7 repelling beads joined by 8 springs

Classical beads a to g move in a plane. Each of the springs ab, bc, be, bg, cd, cf, de, fg has the energy r²/2, and each of the 21 pairs of beads adds 1/r, r being their distance. Springs can cross. Enclose the lowest energy E₀.

Bounds are rounded outwards (lower ones down, upper ones up), the best c down, and energies in other dimensions up. Gaps come from the printed bounds.

For any w > 0, 1/r ≥ m(w) − wr²/2 with m = (3/2)w^(1/3), and equality at w = 1/r³. Giving each pair a weight w leaves Σ m(w) plus a quadratic form in the positions, with the matrix Ω = L − L(w), where L is the springs' graph Laplacian and L(w) that of the weights. So Ω ⪰ 0 proves E₀ ≥ Σ m(w).

Equal weights. The degrees are 1, 4, 3, 2, 2, 2, 2, and det(λ − L) = λ(λ − 1)(λ − 3)(λ⁴ − 12λ³ + 48λ² − 74λ + 35). Its lowest nonzero root, 0.8458, must cover the eigenvalue 7w of L(w), so w = 0.1208 (rounded down) and E₀ ≥ 15.57.

Paths. There are 8, 9, 4 pairs at graph distances D = 1, 2, 3. Try w = c/D³. By Cauchy–Schwarz a pair's r² is at most D times the sum of r² along a shortest path, so it loads each spring there by c/D², shared equally among such paths. The loads, divided by c, are
ab: 1 + 3/4 + 2/9 = 1.9722
bc: 1 + 3/4 + (5/3)/9 = 1.9352
be bg: 1 + 3/4 + (3/2)/9 = 1.9167
cd cf: 1 + 2/4 + (3/2)/9 = 1.6667
de fg: 1 + 1/4 + (7/6)/9 = 1.3796
Loads up to 1 keep Ω ⪰ 0, so c ≈ 0.5070. The unrounded c gives m ≈ 1.1961, 0.5981, 0.3987 and E₀ ≥ 16.54. Testing Ω directly allows c = 0.611, for 17.60.

Free weights. E is convex in the Gram matrix of the beads, so its minimum in 6 dimensions is easy to find, and its unrounded distances give the best w, here rounded down.
pairs | D | r | w | m
ab | 1 | 1.302 | 0.453 | 1.1520
bc | 1 | 1.321 | 0.434 | 1.1357
be bg | 1 | 1.317 | 0.438 | 1.1392
cd cf | 1 | 1.215 | 0.557 | 1.2342
de fg | 1 | 1.114 | 0.723 | 1.3463
ac | 2 | 2.623 | 0.0554 | 0.5718
ae ag | 2 | 2.084 | 0.11 | 0.7187
bd bf | 2 | 1.896 | 0.146 | 0.7898
ce cg | 2 | 1.597 | 0.245 | 0.9386
df | 2 | 2.413 | 0.0711 | 0.6214
eg | 2 | 2.538 | 0.0611 | 0.5908
ad af | 3 | 3.017 | 0.0364 | 0.4971
dg ef | 3 | 2.714 | 0.05 | 0.5526
Ω has the diagonal 0.199, 1.945, 0.907, 0.417, 0.373, 0.417, 0.373, and exact elimination finds only the positive pivots 0.199, 0.440, 0.502, 0.174, 0.001, 0.006. So E₀ ≥ 18.5047. Weights of 14 digits (<0.01 s) give 18.512207, and with the best of 150 descents in 2D,
18.512207 ≤ E₀ ≤ 18.512208.

Relative to the upper bound, the gap is 16% with equal weights, 11% with paths, 4.9% with the best c and under 0.0001% with free weights. The relaxed optimum spans 2 dimensions (numerically), with Σx² = 6.13, 6.07 along its principal axes. In 1D the best found is 23.147.